A donor near a hard surface in a strong magnetic field

A unit charge sits at the origin, and the electron is kept to −0.25 < z by a hard wall, with no image forces. In effective atomic units the nonrelativistic electron has H = ½(p + A)² − 5000 − 1/r, with A = 5000(−y, x, 0), so B = 10000, and the lowest Landau level is at 0. In the 3D continuum, enclose E, the second level with L_z = −1.

Bounds, including those on constants and percentages, are rounded outwards (lower ones down, upper ones up), as are the least and greatest depths; even an exact value may get a small safety margin. Gaps and percentages come from the printed numbers.

The Landau level n costs 10000n. Let Vₙ(z) be the attraction's element between levels 0 and n. A unit charge at the origin has V₀ = √5000·[(1 − 2ζ²)g + 2ζ]/2, with ζ = √5000·|z| and g = √π exp(ζ²) erfc ζ. That peaks at ½√(5000π) ≤ 62.7, where (Vₙ/V₀)² = 1/8, 3/64 and 25/1024 for n = 1, 2, 3, and falls as 1/|z| − 0.0002/|z|³. On n ≥ 1, a computed matrix norm gives 1/r ≤ 0.73n√B, so the attraction uses at most 0.73/√10000 ≤ 0.0074 of those levels' cost. Completing the square on them puts E between the second levels of the 1D wells V₀ and
  W = V₀ + Y/0.9926,  Y = Σ Vₙχₙ over all n ≥ 1.
Freezing z gives χₙ = Vₙ/(10000n), and Schur's test allows the smoothed χₙ = (10000n + ½p_z²)⁻¹Vₙ, taken on the whole line. The table's Y is summed from unrounded Vₙ.
z | axial attraction | V₀ | V₁ | V₂ | frozen Y | smoothed Y
0 | ∞ | 62.7 | 22.2 | 14 | 0.066 | 0.048
0.005 | 200 | 57.9 | 17.8 | 9.7 | 0.039 | 0.033
0.01 | 100 | 50.0 | 12.2 | 5.4 | 0.017 | 0.017
0.02 | 50.0 | 36.8 | 5.45 | 1.6 | 0.0031 | 0.0038
0.04 | 25.0 | 22.5 | 1.43 | 0.20 | 2.1e-4 | 2.6e-4
0.1 | 10.0 | 9.81 | 0.130 | 0.0043 | 1.7e-6 | 1.8e-6
0.4 | 2.50 | 2.50 | 0.00220 | 5.0e-6 | 4.8e-10 | 4.8e-10

The nodes of u″ = −q²u, q² = 2(depth + ε), count the levels below ε. Take ε = −0.527 with the frozen W's greatest depth in each step, and ε = −0.156 with V₀'s least. Start from u(−0.25) = 0, and carry q and u′/u unrounded.
z | greatest | q | final u′/u | least | q | final u′/u
−0.25 to −0.06 | 15.9 | 5.54 | 3.15 | 3.98 | 2.77 | 4.77
−0.06 to −0.02 | 36.9 | 8.53 | 0.112 | 15.8 | 5.59 | 2.93
−0.02 to 0 | 62.8 | 11.2 | −2.42 | 36.7 | 8.55 | 1.37
0 to 0.02 | 62.8 | 11.2 | −5.20 | 36.7 | 8.55 | −0.102
0.02 to 0.1 | 36.9 | 8.53 | −24.1 | 9.79 | 4.39 | −1.72
0.1 to 0.3 | 9.83 | 4.31 | 5.28 (after a node) | 3.32 | 2.52 | −4.99
0.3 to 0.6 | 3.34 | 2.37 | 1.11 | 1.66 | 1.73 | 9.22 (after a node)
0.6 to 0.9 | 1.67 | 1.51 | 0.273 | 1.11 | 1.38 | 2.19
0.9 to 1.2 | 1.12 | 1.09 | −0.0887 | 0.832 | 1.16 | 1.05
1.2 to 1.4 | 0.835 | 0.785 | −0.217 | 0.712 | 1.05 | 0.678
1.4 to 1.8 | 0.715 | 0.613 | −0.406 | 0.555 | 0.893 | 0.268
1.8 to 2.2 | 0.557 | 0.245 | −0.514 | 0.454 | 0.772 | 0.0198
2.2 to 2.8 | 0.456 | 0.377i | −0.618 | 0.356 | 0.632 | −0.230
2.8 to 3.7 | 0.358 | 0.581i | −0.692 | 0.269 | 0.475 | −0.572
Beyond 3.7 the depths 0.271 and 0 add a node if u′/u < −0.716 and −0.559. With 1 and 2 nodes, −0.527 ≤ E ≤ −0.156.

With fine steps, and χ₁ to χ_N smoothed and used in the trial f(z)(|0⟩ + Σχₙ|n⟩):
N | lower | upper | gap/binding | seconds
0 | −0.318409 | −0.318330 | 0.025% | 0.3
1 | −0.318407 | −0.318350 | 0.018% | 0.3
3 | −0.318406 | −0.318354 | 0.016% | 0.3
10 | −0.318406 | −0.318355 | 0.016% | 0.3
Relative gaps use the electron's binding energy at the best upper bound, 0.318355. The adiabatic approximation, which keeps V₀ alone, has its level between −0.318381 and −0.318330. So the fine steps account for a gap of at most 0.017%, and that approximation misses at most 0.024% of the binding.

The adiabatic state has ⟨V₀⟩ ≈ 0.671, ⟨z⟩ ≈ 2.4 and √⟨z²⟩ ≈ 2.64 (uncertified), and rms distance from the axis √(4/10000) ≈ 0.0200.

Varying B:
B | lower | upper
10000 | −0.318406 | −0.318355
30000 | −0.344408 | −0.344352
70000 | −0.360624 | −0.360565
150000 | −0.372882 | −0.372822
300000 | −0.382460 | −0.382398